Four neutrons in the 0g9/2 shell with a quadrupole force: bounds on the ground state

Four neutrons occupy one j = 9/2 orbit, a finite basis of 10 states. In MeV,
H = −n₀ − 0.65 n₂ − 0.02 n₄ + 0.48 n₆ + 0.18 n₈,
where n_J counts the pairs of angular momentum J = 0, 2, …, 8. The pair energies are those of a pure quadrupole–quadrupole attraction, rounded. Bound E, the lowest of the 18 levels with any total spin I.

Bounds are rounded outwards (lower ones down, upper ones up), and the certificate's collected terms down. Gaps and percentages come from the printed numbers.

⟨H⟩ depends only on the mean n_J ≥ 0, so minimizing it under any conditions that every state obeys bounds E from below. There are 4·3/2 = 6 pairs, so E ≥ 6·(−1) = −6. That minimum has n₀ = 6.

The square of the rank-k multipole operator (k = 1, …, 9) can't be negative. Recoupled into pairs, it is G_k = 4 + 2 Σ R_k(J) n_J ≥ 0, with R_k(J) = −10{9/2 9/2 J; 9/2 9/2 k} (a 6j symbol). With v particles unpaired (the seniority), the quasi-spin Casimir gives n₀ = (4 − v)(8 − v)/20. The levels divide into 1 with v = 0, 4 with v = 2 and 13 with v = 4, so n₀ ≤ 8/5.

Of these 10 inequalities the minimum violates six. Each step imposes the violated one that raises the bound most. Only the closest runners-up are named, and bounds come from the unrounded minima.
1. G₉ = 4 − (4862 n₀ + 2652 n₂ + 612 n₄ + 51 n₆ + n₈)/2431 is −8 there. Imposing G₉ ≥ 0 gives E ≥ −1.99, at n₂ = 89/30 and n₄ = 91/30. In its place, G₁ (which was −8.0) would give −2.76, G₃ (which was −8.0) would give −3.83 and n₀ ≤ 8/5 would give −4.46.
2. G₁ = 4 − (198 n₀ + 174 n₂ + 118 n₄ + 30 n₆ − 90 n₈)/99 is −4.83 there. Imposing G₁ ≥ 0 gives E ≥ −1.91, at n₀ ≈ 0.162, n₂ ≈ 3.37 and n₈ ≈ 2.47.
3. G₃ = 4 − (858 n₀ + 299 n₂ − 347 n₄ − 160 n₆ + 420 n₈)/429 is −1.09 there. Imposing G₃ ≥ 0 gives E ≥ −1.61, at n₂ ≈ 3.11, n₄ ≈ 0.558 and n₈ ≈ 2.34.
Now all 10 hold, and G₉ is no longer tight. For a certificate, subtract the conditions with rounded multipliers, collect terms, and give all 6 pairs the lowest coefficient:
H ≥ H − 0.342 G₁ − 0.29 G₃
≥ −2.528 + 0.264 n₀ + 0.153 n₂ + 0.153 n₄ + 0.475 n₆ + 0.153 n₈
≥ −2.528 + 6·0.153 ≥ −1.61.
Leaving out one group at a time, the linear program falls to −4.46 without the odd-rank G_k, and can spare seniority or the even-rank G_k.

Trial states in this sector bound E from above. The one of seniority 0, with n_J ≈ 1.60, 0.50, 0.90, 1.30, 1.70, gives E ≤ −1.01. The best vector in 18 determinants (7 ms), with n_J ≈ 1.50, 0.33, 1.73, 0.46, 1.97, gives E ≤ −1.1736. The best vector's excess of 0.4364 MeV over −1.61 comes from the certificate's terms (multiplier times value in the unrounded state), led by 0.111·1.50 for n₀ (38%), 0.322·0.464 for n₆ (34%) and 0.29·0.413 for G₃ (27%). The other 1% is rounding.

For O of the form a†a†a† (T1) or a†a†a (T2), the three-body terms of O†O + OO† ≥ 0 cancel, which leaves 22 matrix conditions on the n_J, of size ≤ 5. Step 3 violates ten, above all T2 at rank 15/2. That one implies −133 n₀ − 75 n₂ + 133 n₄ + 115 n₆ − 9 n₈ ≥ 0, where step 3 has −180, and this cut alone gives −1.44. With all 22, a minimum (uncertified) has n_J ≈ 1.51, 0.33, 1.72, 0.47, 1.97.
conditions | E ≥ | gap | time
sum rules | −6.00 | 265% | <1 ms
linear program | −1.61 | 24% | <1 ms
+ T1 | −1.35 | 9.7% | 20 ms
+ T2 | −1.1762 | 0.14% | 50 ms
Gaps to the upper bound are shares of the 1.8229 MeV of binding below 0.6493, the mean energy of all states. So −1.1762 ≤ E ≤ −1.1736 MeV, with the lower bound from the T2 row, whose own certificate isn't printed.

At fixed I, Σ J(J + 1) n_J is fixed too, and each spin gets its own two lower bounds and upper bound. Here are eight of them.
I | levels | linear program | + T1, T2 | E ≤
0 | 2 | −1.61 | −1.18 | −1.17
2 | 2 | −1.53 | −1.02 | −0.86
3 | 1 | −1.45 | −0.86 | 1.12
4 | 3 | −1.34 | −0.85 | −0.57
5 | 1 | −1.20 | −0.67 | 0.49
6 | 3 | −1.03 | −0.49 | −0.23
7 | 1 | −0.84 | −0.25 | 0.29
8 | 2 | −0.62 | 0.00 | 0.18
The ground state lies at or below −1.17. Run on all 11 possible spins, listed or not, the linear program leaves I ≤ 5 for it, the least bound among the rest being −1.03 at I = 6. Adding T1 and T2 proves that I = 0, the least bound among the rest being −1.02 at I = 2.